Exactly solvable pieces for the spin-1/2 Heisenberg model on the simplex-decorated diamond lattice, J = (1, 1/2)

Spins 1/2 sit on the infinite diamond lattice with every site replaced by a fully connected group of sites, one for each of its bonds. Its 3D cell has eight sites (A1 to A8), and A4(1,0,0) is A4 shifted by (1,0,0) cells. Each cell's 16 bonds form two symmetry classes:
class 1, J₁ = 1: A1–A2, A1–A6, A1–A8, A2–A6, A2–A8, A3–A4, A3–A5, A3–A7, A4–A5, A4–A7, A5–A7, A6–A8 (making tetrahedra)
class 2, J₂ = 1/2: A1–A3, A2–A4(1,0,0), A5–A8(0,0,1), A6–A7(0,1,0) (making dimers)
H = Σ J Sᵢ·Sⱼ counts each bond once, with ħ = 1. Bound the ground-state energy per site, e.

Let cₖ be the mean of ⟨S·S⟩ over class k. The classes have 3/2 and 1/2 bonds per site, so e = (3/2)c₁ + (1/4)c₂. An operator inequality on a small piece, averaged over its symmetry copies, constrains c₁ and c₂ in any state. Minimizing e under such constraints gives a lower bound. A piece's sites are numbered as listed, and a sum of spins shares its letter with its quantum number.

Single bonds allow −3/4 ≤ c₁, c₂ ≤ 1/4, so e ≥ −21/16, with the optimum c = (−3/4, −3/4).

Stars.
(a) On the three-arm star {A1, A2, A6, A8}, K = S₂+S₃+S₄ and T = S₁+K give S₁·K = (1/2)T(T+1) − (1/2)K(K+1) − 3/8, with minimum −5/4 at (K, T) = (3/2, 1) (next −3/4 at (1/2, 0), then 1/4 at (1/2, 1)). Its three bonds of class 1 give 3c₁ ≥ −5/4, which the last optimum's −9/4 violates.
(b) On the four-arm star {A1, A2, A3, A6, A8}, K = S₂+S₃+S₄+S₅ and T = S₁+K give S₁·K = (1/2)T(T+1) − (1/2)K(K+1) − 3/8, with minimum −3/2 at (K, T) = (2, 3/2) (next −1 at (1, 1/2), then 0 at (0, 1/2)). Its bonds 1–2, 1–4, 1–5 (class 1) and 1–3 (class 2) give 3c₁ + c₂ ≥ −3/2, which the last optimum's −3 violates.
By (a) and (b), e = (1/4)(3c₁) + (1/4)(3c₁ + c₂) ≥ −5/16 − 3/8 = −11/16, now at c = (−5/12, −1/4).

Simplices.
(c) On the triangle {A1, A2, A8}, T = S₁+S₂+S₃ gives S₁·S₂ + S₁·S₃ + S₂·S₃ = (1/2)T(T+1) − 9/8, with minimum −3/4 at T = 1/2 (next 3/4 at 3/2). Its three bonds of class 1 give 3c₁ ≥ −3/4, which the last optimum's −5/4 violates.
By (b) and (c), e = (1/4)(3c₁ + c₂) + (1/4)(3c₁) ≥ −3/8 − 3/16 = −9/16, now at c = (−1/4, −3/4).

Complete multipartite pieces.
(d) On the square {A1, A2, A6, A8} (opposite corners first), K = S₁+S₂, L = S₃+S₄ and T = K+L give K·L = (1/2)T(T+1) − (1/2)L(L+1) − (1/2)K(K+1), with minimum −2 at (K, L, T) = (1, 1, 0) (next −1 at (1, 1, 1)). Its four bonds of class 1 give 4c₁ ≥ −2, which the last optimum's −1 satisfies.
They gain nothing, as c = (−1/4, −3/4) still satisfies the one inequality kept for these pieces.

Pieces with weighted inner bonds.
(e) On the 5-site piece {A1, A3, A2, A6, A8}, K = S₃+S₄+S₅, L = S₂+K and T = S₁+L give 3S₁·L + S₃·S₄ + S₃·S₅ + S₄·S₅ = (3/2)T(T+1) − (3/2)L(L+1) + (1/2)K(K+1) − 9/4, with minimum −15/4 at (K, L, T) = (1/2, 1, 1/2) and (3/2, 2, 3/2) (next −9/4 at (3/2, 1, 1/2)). Its bonds 1–3, 1–4, 1–5, 3–4, 3–5, 4–5 (class 1) and 1–2 (class 2), counted with their weights, give 12c₁ + 3c₂ ≥ −15/4, which the last optimum's −21/4 violates.
By (c) and (e), e = (1/6)(3c₁) + (1/12)(12c₁ + 3c₂) ≥ −1/8 − 5/16 = −7/16, now at c = (−1/4, −1/4).

Trial states give upper bounds.
Put A3, A4, A6 and A8 down and A1, A2, A5 and A7 up in every cell. Then 8 of 12 and 4 of 4 bonds are antiparallel, so c = (−1/12, −1/4) and e ≤ −3/16 = −0.1875.
Or isolate the bonds {A1, A2}, {A3, A4}, {A5, A7} and {A6, A8}, repeated in every cell. Rotation-averaged ground states make all other bonds vanish. So e ≤ (−4 × 3/4)/8 = −3/8 = −0.375.

Each row keeps the pieces above it, except in the last column. Gaps run from the exact fractions above to the −3/8 of the product of pieces, relative to its magnitude.
pieces added | inequalities kept for these pieces (the strongest for each left side) | e ≥ | gap | e ≥ from these and single bonds
single bonds | 4 | −1.3125 | 250% | −1.3125
stars | 4 | −0.6875 | 83% | −0.6875
simplices | 1 | −0.5625 | 50% | −0.5625
complete multipartite pieces | 1 | −0.5625 | 50% | −0.9375
pieces with weighted inner bonds | 8 | −0.4375 | 17% | −0.4375
The last column also rests on:
  6c₁ ≥ −3/2, from weights 2 (3–4) and 1 (1–3, 1–4, 2–3, 2–4) on the braced square {A1, A2, A6, A8}
  for simplices, e = (1/4)c₂ + (1/2)(3c₁) ≥ −3/16 − 3/8 = −9/16
  for complete multipartite pieces, e = (1/4)c₂ + (3/8)(4c₁) ≥ −3/16 − 3/4 = −15/16
  for pieces with weighted inner bonds, e = (1/12)(6c₁) + (1/12)(12c₁ + 3c₂) ≥ −1/8 − 5/16 = −7/16
Of the inequalities kept in all rows together, eight aren't printed above, as no bound in the table needs them.

So −0.4375 ≤ e ≤ −0.3750. The product of pieces, with c = (−1/4, 0), leaves slack 0 in (c) and 3/4 in (e). Multiplied by 1/6 and 1/12, that is 0% and 100% of the gap of 1/16. With e ≤ −3/8, single bonds and the lettered inequalities force −0.250 ≤ c₁ ≤ −0.125; c₂ ≤ 0.000.

Varying J₂ alone needs no new inequality. The bound is then a broken line:
J₂ | optimal c | e ≥
0 to 3/4 | (−1/4, −1/4) | −3/8 − (1/8)J₂
3/4 to 2 | (−1/8, −3/4) | −3/16 − (3/8)J₂